Ground-state bootstrap of a soft mode with two components

On the whole of ℝ², with ħ = 1, H = ½(p_x² + p_y²) + V and
  V = (x² + y²) − 0.1(x² + y²)² + x²y² + 0.5(x² + y²)³ − 0.25xy.
Bound the ground energy E₀ on both sides.

Bounds, including derived ones, are rounded outwards (lower ones down, upper ones up). Widths and growth factors come from the printed numbers, and keep two significant digits.

Expanded, V = 0.5x⁶ + 1.5x⁴y² + 1.5x²y⁴ + 0.5y⁶ − 0.1x⁴ + 0.8x²y² − 0.1y⁴ + x² − 0.25xy + y². The ground state is invariant under (x, y) → (−x, −y) and (x, y) → (y, x). The partial derivatives of V are
  V_x = 3x⁵ + 6x³y² + 3xy⁴ − 0.4x³ + 1.6xy² + 2x − 0.25y
  V_y = 3x⁴y + 6x²y³ + 3y⁵ + 1.6x²y − 0.4y³ − 0.25x + 2y
Stationarity, ⟨[H, O]⟩ = 0, gives
  O = xp_x: ⟨p_x²⟩ = 3⟨x⁶⟩ + 6⟨x⁴y²⟩ + 3⟨x²y⁴⟩ − 0.4⟨x⁴⟩ + 1.6⟨x²y²⟩ + 2⟨x²⟩ − 0.25⟨xy⟩
So E₀ = ⟨ε⟩, with ε = 2x⁶ + 6x⁴y² + 6x²y⁴ + 2y⁶ − 0.3x⁴ + 2.4x²y² − 0.3y⁴ + 2x² − 0.5xy + 2y².

Every state has ⟨O†O⟩ ≥ 0, and the ground state also has ⟨O†[H, O]⟩ ≥ 0, as O cannot lower its energy. For O = ∂_x + W, with a polynomial W, these are ⟨P⟩ ≥ 0 and ⟨N⟩ ≥ 0, where
  P = xV_x + W² − W_x, N = ½V_xx − 2WV_x + 0.5|∇W|², and likewise in the other variables.

From below:
  O = ∂_x + 1.8x − 0.07y + 0.38x³ + 0.01x²y + 0.61xy² + 0.03y³: P₁ = 3.1444x⁶ + 0.0076x⁵y + 6.4637x⁴y² + 0.035x³y³ + 3.3727x²y⁴ + 0.0366xy⁵ + 0.0009y⁶ + 0.968x⁴ − 0.0172x³y + 3.7946x²y² + 0.0226xy³ − 0.0042y⁴ + 4.1x² − 0.522xy − 0.6051y² − 1.8
  O = ∂_y − 0.07x + 1.8y + 0.03x³ + 0.61x²y + 0.01xy² + 0.38y³: P₂ = 0.0009x⁶ + 0.0366x⁵y + 3.3727x⁴y² + 0.035x³y³ + 6.4637x²y⁴ + 0.0076xy⁵ + 3.1444y⁶ − 0.0042x⁴ + 0.0226x³y + 3.7946x²y² − 0.0172xy³ + 0.968y⁴ − 0.6051x² − 0.522xy + 4.1y² − 1.8
  ε − 0.484P₁ − 0.484P₂ = 0.4776748x⁶ − 0.0213928x⁵y + 1.2391824x⁴y² − 0.03388x³y³ + 1.2391824x²y⁴ − 0.0213928xy⁵ + 0.4776748y⁶ − 0.7664792x⁴ − 0.0026136x³y − 1.2731728x²y² − 0.0026136xy³ − 0.7664792y⁴ + 0.3084684x² + 0.005296xy + 0.3084684y² + 1.7424
This equals 1.7424 + vᵀGv, where the positive pivots of G's Gaussian elimination show that it is a sum of squares:
  v = (y³, xy², x²y, x³, y, x), G = [0.4776748, −0.0106964, 0.395, 0.014, −0.3832396, −0.007; −0.0106964, 0.4491824, −0.03094, 0.395, 0.0056932, −0.318; 0.395, −0.03094, 0.4491824, −0.0106964, −0.3185864, 0.006; 0.014, 0.395, −0.0106964, 0.4776748, −0.0073068, −0.3832396; −0.3832396, 0.0056932, −0.3185864, −0.0073068, 0.3084684, 0.002648; −0.007, −0.318, 0.006, −0.3832396, 0.002648, 0.3084684], pivots ≈ 0.48, 0.45, 0.12, 0.13, 6.3×10⁻⁴, 6.4×10⁻⁴
Hence E₀ ≥ 1.7424.

From above:
  O = ∂_x + 2.8x: N₃ = −16.8x⁶ − 33.6x⁴y² − 16.8x²y⁴ + 9.74x⁴ + 0.04x²y² + 1.5y⁴ − 11.8x² + 1.4xy + 0.8y² + 4.92
  O = ∂_y + 2.8y: N₄ = −16.8x⁴y² − 33.6x²y⁴ − 16.8y⁶ + 1.5x⁴ + 0.04x²y² + 9.74y⁴ + 0.8x² + 1.4xy − 11.8y² + 4.92
  −ε − 0.2N₃ − 0.2N₄ = 1.36x⁶ + 4.08x⁴y² + 4.08x²y⁴ + 1.36y⁶ − 1.948x⁴ − 2.416x²y² − 1.948y⁴ + 0.2x² − 0.06xy + 0.2y² − 1.968
This equals −2.4 + Σ vᵀGv:
  v = (y², x², 1), G = [0.488, 0.54, −0.45; 0.54, 0.602, −0.4995; −0.45, −0.4995, 0.432], pivots ≈ 0.49, 0.0045, 0.017
  v = (y³, x²y, x³, y, x), G = [1.36, 2.04, 0, −1.218, 0; 2.04, 4.08, 0, −1.748, −0.0294; 0, 0, 1.36, 0.0294, −1.275; −1.218, −1.748, 0.0294, 1.1, −0.03; 0, −0.0294, −1.275, −0.03, 1.199], pivots ≈ 1.4, 1.0, 1.4, 0.0024, 0.0028
Hence E₀ ≤ 2.4.

Give weight 1 to x and y and weight 3 to each momentum. Both conditions, for all O up to a total weight, and stationarity, for products of two such O, form a semidefinite program in the moments. Its least and greatest ⟨H⟩ bound E₀, and its duals are checked exactly. The width between the bounds is relative to the zero-point energy, E₀ − min V ≈ 1.81.

constraints | free moments | lower | upper | width | seconds
⟨V⟩ with position moments only | 9 | −0.0001 | none | — | 0.03
weight 3, without ⟨O†[H, O]⟩ ≥ 0 | 9 | 1.750 | none | — | 0.03
weight 3 (12 operators) | 12 | 1.750 | 2.12 | 0.20 | 0.07
weight 4 (21 operators) | 21 | 1.789 | 1.819 | 0.017 | 0.1
weight 5 (33 operators) | 31 | 1.80519 | 1.8070 | 0.0010 | 0.2
weight 6 (51 operators) | 42 | 1.805880 | 1.805951 | 3.9×10⁻⁵ | 0.4
weight 7 (75 operators) | 57 | 1.80590132 | 1.80590139 | 3.9×10⁻⁸ | 1

Trial states give E₀ ≤ 1.818 (Hartree product) and E₀ ≤ 1.80590135 (44 oscillator states a variable). The bootstrap's upper bound passes the first at weight 5.

With constraints left out at weight 5, each bound's distance from the opposite end of the best interval, [1.80590132, 1.80590135], grows by the factor in brackets:

restriction | lower | upper
momenta appear in no product | 1.8006 (×7.5) | 2.08 (×250)
no O above weight 3 mixes variables | 1.793 (×18) | 1.884 (×71)
⟨O†O⟩ only without momenta | 1.31 (×700) | 1.906 (×91)
⟨O†[H, O]⟩ ≥ 0 only to weight 4, stationarity kept | 1.80519 (×1.0) | 1.8149 (×8.2)
⟨O†O⟩ only to weight 4 | 1.790 (×22) | 1.819 (×12)

The same constraints bound other means. The further columns are uncertified.

mean of | certified at weight 5 | a loose optimum at weight 3, without ⟨O†[H, O]⟩ ≥ 0 | Hartree product state
x² | [0.22652, 0.22727] | 0.23 | 0.22
xy | [0.00451, 0.00504] | 0.0046 | 0 within 10⁻⁴
x⁴ | [0.14234, 0.14297] | 0.16 | 0.14
p_x² | [1.1251, 1.1268] | 1.08 | 1.14

The covariance of x and y is in [0.00451, 0.00504], so they are correlated. The variance of x is at least 0.226, so the dipole sum rule makes its polarizability at least 4 × 0.226² ≥ 0.204. The harmonic approximation min V + ½Σω, with min V ≈ 0 and ω ≈ 1.32, 1.5, gives 1.41, which is provably too low.